Is there a complete gap above band 1 of a hexagonal lattice with plane group p6?

An atom in the infinite continuum has H = −∇² + V with

V = −0.8 [cos x + cos y + cos(x − y)] + 0.4 [cos 2x + cos 2y + cos(2x − 2y)] + 0.5 [cos(3x − y) + cos(2x − 3y) + cos(x + 2y)].

The coordinates are the phases bᵢ·r of the cell's reciprocal basis, so ∇² = ∂x² + ∂x∂y + ∂y², with energies in units of ħ²b₁²/2m. Reciprocal vectors G = (h, j) have integer entries, and |G|² = h² + hj + j². Bound Δ = min E₂(k) − max E₁(k), over the whole Brillouin zone of the primitive cell.

Bounds are rounded outwards (lower ones down, upper ones up), and squared distances are rounded up. Percentages and bounds on Δ come from the printed numbers, unless marked “before rounding” or “by slope”.

Term by term V ≥ −(0.8×3 + 0.4×3 + 0.5×3) = −5.1, and subdividing the cell proves V ≥ v = −2.29. Treated as separate oscillators (uncertified), the wells give no gap above band 1, to the digits shown.

well at (in units of π) | per primitive cell | V | curvatures κ | quanta √(2κ) | lowest level
(0.44, 0.10) | 6 | −2.28 | 1.90, 5.46 | 1.95, 3.30 | 0.35
(2/3, 4/3) | 2 | −0.15 | 3.23, 3.23 | 2.54, 2.54 | 2.39

Symmetry and time reversal leave 1/6 of the zone, a triangle with corners Γ = (0, 0), K′ = (2/3, −1/3) and K = (1/3, 1/3), where |k|² ≤ 1/3. Plane waves up to a cutoff give upper bounds. On the rest H(k) ≥ d(G) = (|G| − |k|max)² − 2.29. If every d exceeds 0.1, subtracting Σ V|G⟩⟨G|V/(d − 0.1) over them (Schur) gives a lower matrix, whose levels below 0.1 are lower bounds at every k. Where a coarse search puts the edges, the two matrices give:

G² up to | waves | least d | E₁ at K′ | E₂ at M = (1/2, 0)
3 | 13 | (√4 − 0.577)² − 2.29 ≈ −0.3 | ≤ −0.771, no lower bound | ≤ 0.121, no lower bound
4 | 19 | (√7 − 0.577)² − 2.29 ≈ 2.0 | [−1.024, −0.805] | [−0.231, −0.059]
13 | 55 | (√16 − 0.577)² − 2.29 ≈ 9.4 | [−0.8734, −0.8721] | [−0.1215, −0.1164]
27 | 97 | (√28 − 0.577)² − 2.29 ≈ 19.9 | [−0.872966, −0.872894] | [−0.120182, −0.120139]

With 97 waves, the symmetry points and corners show that Δ ≤ −0.12 + 0.873 = 0.753:

k | levels for V = 0 | E₁ | E₂
Γ | 0, 1 (×6) | [−0.893, −0.892] | [−0.044, −0.043]
M = (1/2, 0) | 1/4 (×2) | [−0.876, −0.875] | [−0.121, −0.120]
K′ | 1/3 (×3) | [−0.873, −0.872] | [−0.098, −0.097]

In between, use that H(k) − |k|² is affine in k. Cut the domain into six cells and freeze the lowest state of each centre. Its energy is at least E₁ and convex in k, so the corners prove E₁ ≤ −0.839:

corners | top Ritz value there
Γ, (1/3, −1/6), (1/6, 1/6) | −0.867, −0.856, −0.856
(1/6, 1/6), (1/3, −1/6), (1/3, 1/12) | −0.866, −0.854, −0.867
(1/6, 1/6), (1/3, 1/12), K | −0.864, −0.868, −0.839
(1/3, −1/6), (1/2, 0), (1/3, 1/12) | −0.852, −0.856, −0.868
(1/3, −1/6), K′, (1/2, 0) | −0.851, −0.843, −0.847
(1/3, 1/12), (1/2, 0), K | −0.867, −0.859, −0.842

For E₂, cut the domain afresh, and in each cell add to the lower matrix a large multiple of the projector on the centre's lowest state. That has rank one, so the least eigenvalue μ is still at most E₂. For any point c, μ − |k − c|² is concave in k, so its least value at the corners bounds the whole cell. With rounded entries this gives E₂ ≥ −0.153:

corners | μ there | c | squared distance to c | least difference
Γ, (1/3, −1/6), (1/6, 1/6) | −0.066, −0.109, −0.109 | (0.25, 0) | 0.063, 0.021, 0.021 | −0.130
(1/6, 1/6), (1/3, −1/6), (1/3, 1/12) | −0.090, −0.094, −0.117 | (0.33, 0) | 0.028, 0.028, 0.008 | −0.125
(1/6, 1/6), (1/3, 1/12), K | −0.104, −0.109, −0.129 | (0.28, 0.28) | 0.039, 0.032, 0.009 | −0.143
(1/3, −1/6), (1/2, 0), (1/3, 1/12) | −0.097, −0.138, −0.109 | (0.46, −0.04) | 0.049, 0.005, 0.016 | −0.146
(1/3, −1/6), K′, (1/2, 0) | −0.113, −0.125, −0.130 | (0.52, −0.16) | 0.037, 0.027, 0.023 | −0.153
(1/3, 1/12), (1/2, 0), K | −0.118, −0.123, −0.126 | (0.41, 0.17) | 0.021, 0.022, 0.021 | −0.147

Conversely, E₁ ≥ −0.872966 at K′ and E₂ ≤ −0.120139 at M = (1/2, 0), so Δ ≤ 0.752827. The slack is the distance to that, as a share of its size. Now bisect the worst cell repeatedly, each half keeping its parent's bound if that is better. Here the corner values and distances aren't rounded. For comparison, the last column uses only that √(E + 2.29) has slope at most 1 in k, with at least as many cells.

cells | max E₁ ≤ | min E₂ ≥ | Δ ≥ | slack | time | Δ ≥, by slope
1 + 1 | −0.760 | −0.290 | 0.470 | 38% | 8 ms | −1.001
6 + 6 | −0.839 | −0.152 | 0.687 | 8.7% | 57 ms | −0.165
24 + 24 | −0.865 | −0.123 | 0.742 | 1.4% | 0.2 s | 0.293
100 + 100 | −0.87226 | −0.12019 | 0.75207 | 0.10% | 0.96 s | 0.525
400 + 100 | −0.87289 | −0.12019 | 0.75270 | 0.017% | 2.0 s | 0.642

So 0.75270 ≤ Δ ≤ 0.752827, and the gap is complete. Before rounding, the cutoff's uncertainty in the two levels behind the upper bound makes up nearly all of this interval. Discarding the cells whose bounds rule them out puts the maximum within 0.2 of K′ and the minimum within 0.032 of M = (1/2, 0), up to symmetry, so the gap is indirect.

The same proof at other depths gives:

V scaled by | max E₁ | min E₂ | Δ
0.25 | [0.092, 0.094] | [0.313, 0.315] | [0.219, 0.223]
0.5 | [−0.203, −0.199] | [0.281, 0.282] | [0.480, 0.485]
0.75 | [−0.528, −0.527] | [0.130, 0.131] | [0.657, 0.659]
1 | [−0.872966, −0.87289] | [−0.12019, −0.120139] | [0.75270, 0.752827]